When do the charges 1 and −2 bind the state (2,1,0)?

An electron in ℝ³ has H = −½Δ − 1/r_A + 2/r_B in atomic units, with A and B fixed R apart. In ξ = (r_A+r_B)/R and η = (r_B−r_A)/R, that state has axial angular momentum m = 0, 2 nodes in ξ and one node in η. We enclose the critical distance R* beyond which its energy E is negative.

Bounds are rounded outwards (lower ones down, upper ones up). Gaps and percentages come from the printed bounds, and the last table's shares are rounded down.

Far apart it is A's n = 4 parabolic state with n₁ = 2 and n₂ = 1, and E ≈ −1/32 + 2/R − 12/R², whose first two terms cancel at R = 64. By scaling, a level once bound stays so as R grows. At zero energy, 2r_Ar_B·H splits into X = −∂(ξ²−1)∂ + Rξ and Y = −∂(1−η²)∂ − 3Rη. The state is bound exactly when X's third eigenvalue α and Y's second β have α + β < 0.
Put κ² = 2R and x = κ(ξ−1). Expand in Laguerre functions, f = e^(−x/2) Σ cₖLₖ(x). X is the diagonal κ(2k+1) + κ²/2 + ¼, plus D†D with D = x d/dx + ½. D†D is a sum of squares, Σ ¼[k·cₖ₋₁ − (k+1)cₖ₊₁]². On series Σ (2l+1)uₗPₗ(η) of Legendre polynomials, Y has the form Σ [(2l+1)(l²+l−3R)uₗ² + 3R(l+1)(uₗ−uₗ₊₁)²]. Dropping squares lowers every eigenvalue, setting coefficients to zero raises it, and the negative pivots of Gaussian elimination count a form's negative eigenvalues. Forms are shown rounded, but their pivots come from the exact ones.

Take κ = 10.2, so R = 52.02, and drop the squares that reach k ≥ 6 or l ≥ 11. X − 105 leaves a tail ≥ 79.8 and
−42.53c₀² − 22.13c₁² − 1.73c₂² + 18.67c₃² + 39.07c₄² + 59.47c₅² + 0.25c₁² + 0.25(c₀ − 2c₂)² + 0.25(2c₁ − 3c₃)² + 0.25(3c₂ − 4c₄)² + 0.25(4c₃ − 5c₅)²,
with the pivots −42.3 (c₀), −20.9 (c₁), 1.53 (c₂), 25.0 (c₃), 37.2 (c₄), 64.7 (c₅), so α ≥ 105. Y + 105 leaves a tail ≥ 80.9 and this matrix:
l | diagonal | to l+1 | pivot
0 | 105 | −156.1 | 105
1 | 321 | −312.1 | 89.1
2 | 555 | −468.2 | −539
3 | 819 | −624.2 | 1226
4 | 1125 | −780.3 | 807
5 | 1485 | −936.4 | 731
6 | 1911 | −1092 | 711
7 | 2415 | −1248 | 736
8 | 3009 | −1405 | 892
9 | 3705 | −1561 | 1494
10 | 2798 | – | 1168
With one negative pivot, β ≥ −105, so R* ≥ 52.02.

Take κ = 10.5, so R = 55.125, and zero the coefficients with k ≥ 6 or l ≥ 11. X − 112 leaves the form
−46.13c₀² − 25.13c₁² − 4.125c₂² + 16.88c₃² + 37.88c₄² + 58.88c₅² + 0.25c₁² + 0.25(c₀ − 2c₂)² + 0.25(2c₁ − 3c₃)² + 0.25(3c₂ − 4c₄)² + 0.25(4c₃ − 5c₅)² + 0.25(5c₄)² + 0.25(6c₅)²,
with the pivots −45.9 (c₀), −23.9 (c₁), −0.870 (c₂), 23.2 (c₃), 58.5 (c₄), 73.0 (c₅), so α < 112. Y + 112 leaves this matrix:
l | diagonal | to l+1 | pivot
0 | 112 | −165.4 | 112
1 | 342 | −330.8 | 97.8
2 | 590 | −496.1 | −528
3 | 868 | −661.5 | 1334
4 | 1188 | −826.9 | 860
5 | 1562 | −992.3 | 767
6 | 2002 | −1158 | 718
7 | 2520 | −1323 | 654
8 | 3128 | −1488 | 452
9 | 3838 | −1654 | −1063
10 | 4662 | – | 7235
With 2 negative pivots, β < −112, so R* < 55.125.

With R tuned, longer cuts close in on R*:
Laguerre terms | Legendre terms | R* ≥ | R* < | gap/R* | time
4 | 3 | 23.9 | none | – | 20 ms
4 | 5 | 37 | 171 | 249% | 20 ms
4 | 7 | 44.7 | 62.8 | 34% | 10 ms
4 | 9 | 50.0 | 54.7 | 8.7% | 20 ms
6 | 11 | 53.63 | 53.79 | 0.30% | 20 ms
9 | 13 | 53.7492 | 53.7511 | 0.0035% | 30 ms
9 | 15 | 53.750687 | 53.750704 | 3.2×10⁻⁵% | 30 ms
The estimate 64 was 19% too large.

Past 53.8, separation at E < 0 encloses the energy:
R | E | share of −1/32, at least | large-R series
59 | [−0.00260, −0.00214] | 6.8% | −0.000799
70 | [−0.00591, −0.00590] | 18% | −0.00513
86 | [−0.0101, −0.0100] | 32% | −0.00962
110 | [−0.0143, −0.0142] | 45% | −0.0141
160 | [−0.0193, −0.0192] | 61% | −0.0192
270 | [−0.0241, −0.0240] | 76% | −0.0240